Which solvable potential comes closest to the log-cosh potential?

In the continuum in three dimensions, H = −∇² + V(r) (ħ = 1, mass ½), with V(r) = 3 ln(cosh(r)). With n radial nodes, bound the levels (n = 0, ℓ = 3), (n = 1, ℓ = 2), (n = 3, ℓ = 0) and (n = 2, ℓ = 3) by pointwise comparison with solvable potentials. Errors, in brackets, are relative to the kinetic energy.

Bounds are rounded outwards (lower ones down, upper ones up). Errors and the gap come from the printed numbers.

Let U be V plus the centrifugal term. If U − W ≥ c everywhere, min–max puts each level above c plus W's level, and U − W ≤ c puts it below. Each c is proved in interval arithmetic, for rounded parameters. Only some of the forms tried are listed. On each side the last is the best, leaving aside any that barely improves on a simpler one. Errors are measured from the middle of the node count's interval.

For n = 0, ℓ = 3, U = 3 ln(cosh(r)) + 12/r², and a validated node count gives 8.4772 < E < 8.4773, with a kinetic energy near 3.44.
- The Coulomb form, W = s(s − 1)/r² − b/r, has the level −b²/(2n + 2s)². With s = 4 and b = 14.5: W = 12/r² − 14.5/r and U − W ≥ 11.147, tightest at r ≈ 2.2. Adding −(14.5/8)² ≈ −3.285 gives E ≥ 7.86 (18%).
- The Pöschl–Teller form, W = α²s(s − 1)/sinh²(αr) − α²b(b + 1) sech²(αr), has the level −α²(b − s − 2n)² if b > s + 2n. With α = 0.23, s = 3.87 and b = 17.1: W = 0.58755501/sinh²(0.23r) − 16.373079 sech²(0.23r) and U − W ≥ 17.7215, tightest at r ≈ 1.6. Adding −(0.23·13.23)² ≈ −9.2592 gives E ≥ 8.462 (0.44%).
- From below, the search found no gain from moving s away from 4 in the Coulomb form.
- The oscillator form, W = s(s − 1)/r² + b²r², has the level b(4n + 2s + 1). With s = 4 and b = 0.782: W = 12/r² + 0.611524r² and U − W ≤ 1.623, tightest at r ≈ 2.4. Adding 0.782·9 ≈ 7.038 gives E ≤ 8.67 (5.6%).
- The trigonometric Rosen–Morse form, W = s(s − 1)α²/sin²(αr) − bα cot(αr), has the level −b²/(2n + 2s)² + α²(n + s)² inside a wall at π/α. With α = 0.44, s = 5.12 and b = 15.1: W = 4.08387584/sin²(0.44r) − 6.644 cot(0.44r) and U − W ≤ 5.6136, tightest at r ≈ 2.9. Adding 2.2528² − (15.1/10.24)² ≈ 2.9006 gives E ≤ 8.515 (1.1%).
- From above, the search found no gain from moving s away from 4 in the oscillator form.
The gap is 1.5%. This is how far the two best curves lie from U:
r | 1.2 | 1.7 | 2.3 | 3 | 3.7
probability inside r | 2% | 13% | 49% | 86% | 98%
Pöschl–Teller, below | 0.0592 | 0.0012 | 0.0111 | 0.0026 | 0.0784
trigonometric Rosen–Morse, above | 0.1971 | 0.0092 | 0.0208 | 0.0021 | 0.1924

For n = 1, ℓ = 2, U = 3 ln(cosh(r)) + 6/r², and a validated node count gives 9.7136 < E < 9.7137, with a kinetic energy near 3.84.
- Coulomb, with s = 3 and b = 14.4: W = 6/r² − 14.4/r and U − W ≥ 11.102, tightest at r ≈ 2.2. Adding −(14.4/8)² ≈ −3.240 gives E ≥ 7.86 (48%).
- Pöschl–Teller, with α = 0.22, s = 2.88 and b = 18.7: W = 0.26205696/sinh²(0.22r) − 17.830076 sech²(0.22r) and U − W ≥ 18.9148, tightest at r ≈ 1.3 and 3.5. Adding −(0.22·13.82)² ≈ −9.2440 gives E ≥ 9.670 (1.1%).
- Oscillator, with s = 3 and b = 0.742: W = 6/r² + 0.550564r² and U − W ≤ 2.021, tightest at r ≈ 2.7. Adding 0.742·11 ≈ 8.162 gives E ≤ 10.19 (12%).
- Trigonometric Rosen–Morse, with α = 0.46, s = 4.09 and b = 13.1: W = 2.67422196/sin²(0.46r) − 6.026 cot(0.46r) and U − W ≤ 6.013, tightest at r ≈ 1.2 and 3.3. Adding 2.3414² − (13.1/10.18)² ≈ 3.826 gives E ≤ 9.84 (3.3%).

For n = 3, ℓ = 0, U = 3 ln(cosh(r)), and a validated node count gives 12.173 < E < 12.174, with a kinetic energy near 4.65.
- Pöschl–Teller, with α = 0.23, s = 0.98 and b = 18.2: W = −0.00103684/sinh²(0.23r) − 18.485376 sech²(0.23r) and U − W ≥ 18.661, tightest at r ≈ 0.46 and 3.9. Adding −(0.23·11.22)² ≈ −6.659 gives E ≥ 12.00 (3.7%).
- Trigonometric Rosen–Morse, with α = 0.48, s = 2.27 and b = 9.41: W = 0.66422016/sin²(0.48r) − 4.5168 cot(0.48r) and U − W ≤ 7.551, tightest at r ≈ 0.64 and 4.2. Adding 2.5296² − (9.41/10.54)² ≈ 5.602 gives E ≤ 13.16 (21%).
- Oscillator, with s = 1 and b = 0.67: W = 0.4489r² and U − W ≤ 2.937, tightest at r ≈ 3.3. Adding 0.67·15 ≈ 10.050 gives E ≤ 12.99 (18%).

For n = 2, ℓ = 3, U = 3 ln(cosh(r)) + 12/r², and a validated node count gives 13.5777 < E < 13.5778, with a kinetic energy near 5.16.
- Coulomb, with s = 4 and b = 24.9: W = 12/r² − 24.9/r and U − W ≥ 15.215, tightest at r ≈ 2.9. Adding −(24.9/12)² ≈ −4.306 gives E ≥ 10.90 (52%).
- Pöschl–Teller, with α = 0.18, s = 3.82 and b = 25.6: W = 0.34902576/sinh²(0.18r) − 22.063104 sech²(0.18r) and U − W ≥ 23.7532, tightest at r ≈ 1.5 and 4.4. Adding −(0.18·17.78)² ≈ −10.2426 gives E ≥ 13.510 (1.3%).
- Oscillator, with s = 4 and b = 0.638: W = 12/r² + 0.407044r² and U − W ≤ 3.451, tightest at r ≈ 3.7. Adding 0.638·17 ≈ 10.846 gives E ≤ 14.30 (14%).
- Trigonometric Rosen–Morse, with α = 0.35, s = 5.63 and b = 22.5: W = 3.19319525/sin²(0.35r) − 7.875 cot(0.35r) and U − W ≤ 8.788, tightest at r ≈ 1.5 and 4.4. Adding 2.6705² − (22.5/15.26)² ≈ 4.958 gives E ≤ 13.75 (3.3%).

By these comparisons, the step from (n = 0, ℓ = 3) up to (n = 1, ℓ = 2) is between 1.15 and 1.38, which proves their order.